Counting the levels of the attractive Hellmann potential

In the continuum in three dimensions, H = −½∇² + V(r) in atomic units, with V(r) = −(1 + e^(−5r))/r. For E = −0.008, −0.014 and −0.03, limit the number N(ℓ) of levels below E with angular momentum ℓ, and the total Σ(2ℓ + 1)N(ℓ).

Limits and their constants are rounded outwards to the digits shown (lower ones down, upper ones up), before being turned into whole counts; bounds on q may have an extra margin. The tables' limits and the percentages come from the printed numbers.

In t = ln r, N(ℓ) counts the levels of −d²/dt² − q below −λ², where λ = ℓ + ½ and q = r²(E − V)/0.5. At E = −0.008, q = 2r(1 − 0.008r + e^(−5r)), which peaks at r ≈ 62 and vanishes at 125. As q ≤ 62.51 ≤ 8.5², only ℓ ≤ 7 can count (Hardy). Each nodal interval needs its own share of ∫q₊^p dt, where q₊ = max(q, 0) (Bargmann for p = 1, otherwise Glaser–Martin–Grosse–Thirring):
∫q₊ dt ≈ 125.40, times 1/2, gives N ≤ 62.71/λ
∫q₊² dt ≈ 5208.7, times 3/16, gives N ≤ 976.7/λ³
∫q₊⁴ dt ≈ 1.3951×10⁷, times 945/8192, gives N ≤ 1610000/λ⁷
∫√q₊ dt ≈ 25.325, times 2/π, gives N ≤ 16.13, as V is monotonic (Calogero–Cohn)
Solvable wells in t, with y ∝ r^b, give both limits. Morse's c + A(2y − y²) has ⌈(√A − √(λ² − c))/|b| − ½⌉ levels. A negative count means none. Interval arithmetic proves:
(a) Aimed at ℓ = 0, y = r/62 allows q ≥ 62(2y − y²), so N ≥ ⌈7.374 − λ⌉.
(b) Aimed at ℓ = 5, y = r/62 allows q ≤ 1.99 + 61(2y − y²), so N ≤ ⌈7.311 − √(λ² − 1.99)⌉ for λ² > 1.99.
(c) Aimed at ℓ = 0, y = r/68 allows q ≤ 0.16 + 67(2y − y²), so N ≤ ⌈7.686 − √(λ² − 0.16)⌉.
The table has the three integral limits that depend on λ, which are to be rounded down, and the lettered ones, which are to be rounded up. Then come the range that all the limits prove, Calogero and Cohn's included, and the true N from a validated node count.
ℓ | p=1 | p=2 | p=4 | (a) | (b) | (c) | proved | N
0 | 125.5 | 7820 | 207000000 | 6.87 | none | 7.39 | 7–8 | 7
1 | 41.9 | 290 | 94300 | 5.87 | 6.81 | 6.25 | 6–7 | 6
2 | 25.1 | 62.6 | 2640 | 4.87 | 5.25 | 5.22 | 5–6 | 5
3 | 17.92 | 22.8 | 251 | 3.87 | 4.11 | 4.21 | 4–5 | 4
4 | 13.94 | 10.8 | 43.1 | 2.87 | 3.04 | 3.21 | 3–4 | 3
5 | 11.5 | 5.88 | 10.6 | 1.87 | 1.995 | 2.21 | 2 | 2
6 | 9.65 | 3.56 | 3.29 | 0.87 | 0.97 | 1.20 | 1 | 1
7 | 8.37 | 2.32 | 1.21 | −0.13 | −0.05 | 0.20 | 0 | 0
The total, 140, is bracketed by 7 + 18 + 25 + 28 + 27 + 22 + 13 = 140 and 8 + 21 + 30 + 35 + 36 + 22 + 13 = 165. For ℓ ≤ 7, Bargmann alone allows 967, and all the integrals 455. Numerically, as λ rises from ½, N drops at λ ≈ 1.41, 2.41, 3.41, 4.41, 5.41, 6.41 and 7.41. These have Σλ ≈ 30.87 and Σλ³ ≈ 970.8, which are 49% and 99% of their Lieb–Thirring limits, 62.71 and 976.7.

At E = −0.014, q = r(2 − 0.028r + 2e^(−5r)), which peaks at r ≈ 36 and vanishes at 71.4. As q ≤ 35.72 ≤ 6.5², only ℓ ≤ 5 can count. The integrals are about 71.829, 1701.0, 1487500 and 19.263, so N ≤ 35.92/λ, 319.0/λ³, 171600/λ⁷ and 12.27.
(a) Aimed at ℓ = 4, y = r/36 allows q ≥ −1.41 + 37(2y − y²), so N ≥ ⌈5.582 − √(λ² + 1.41)⌉.
(b) Aimed at ℓ = 0, y = r/33 allows q ≥ 33(2y − y²), so N ≥ ⌈5.244 − λ⌉.
(c) Aimed at ℓ = 0, y = r/36 allows q ≤ 0.15 + 36(2y − y²), so N ≤ ⌈5.500 − √(λ² − 0.15)⌉.
ℓ | p=1 | p=2 | p=4 | (a) | (b) | (c) | proved | N
0 | 71.9 | 2560 | 22000000 | 4.29 | 4.74 | 5.19 | 5–6 | 6
1 | 23.95 | 94.6 | 10100 | 3.66 | 3.74 | 4.06 | 4–5 | 4
2 | 14.4 | 20.5 | 282 | 2.81 | 2.74 | 3.04 | 3–4 | 3
3 | 10.3 | 7.45 | 26.7 | 1.88 | 1.74 | 2.03 | 2–3 | 2
4 | 7.99 | 3.51 | 4.60 | 0.92 | 0.74 | 1.02 | 1–2 | 1
5 | 6.54 | 1.92 | 1.13 | −0.05 | −0.26 | 0.02 | 0–1 | 0
The total, 56, is bracketed by 5 + 12 + 15 + 14 + 9 = 55 and 6 + 15 + 20 + 21 + 18 + 11 = 91.

At E = −0.03, q = r(2 − 0.06r + 2e^(−5r)), which peaks at r ≈ 17 and vanishes at 33.3. As q ≤ 16.67 ≤ 4.5², only ℓ ≤ 3 can count. The integrals are about 33.733, 370.73, 70547 and 13.314, so N ≤ 16.87/λ, 69.52/λ³, 8139/λ⁷ and 8.48.
(a) Aimed at ℓ = 2, y = r/17 allows q ≥ −1.52 + 18(2y − y²), so N ≥ ⌈3.742 − √(λ² + 1.52)⌉.
(b) Aimed at ℓ = 0, y = r/15 allows q ≥ 15(2y − y²), so N ≥ ⌈3.372 − λ⌉.
(c) Aimed at ℓ = 0, y = r/17 allows q ≤ 0.15 + 17(2y − y²), so N ≤ ⌈3.624 − √(λ² − 0.15)⌉.
ℓ | p=1 | p=2 | p=4 | (a) | (b) | (c) | proved | N
0 | 33.8 | 557 | 1050000 | 2.41 | 2.87 | 3.31 | 3–4 | 4
1 | 11.3 | 20.6 | 477 | 1.80 | 1.87 | 2.18 | 2–3 | 3
2 | 6.75 | 4.45 | 13.4 | 0.95 | 0.87 | 1.16 | 1–2 | 2
3 | 4.82 | 1.63 | 1.27 | 0.03 | −0.13 | 0.15 | 1 | 1
The total, 30, is bracketed by 3 + 6 + 5 + 7 = 21 and 4 + 9 + 10 + 7 = 30.

Where the rounded working above lands on a short decimal, the bound is taken one unit further out, to allow for the digits not shown.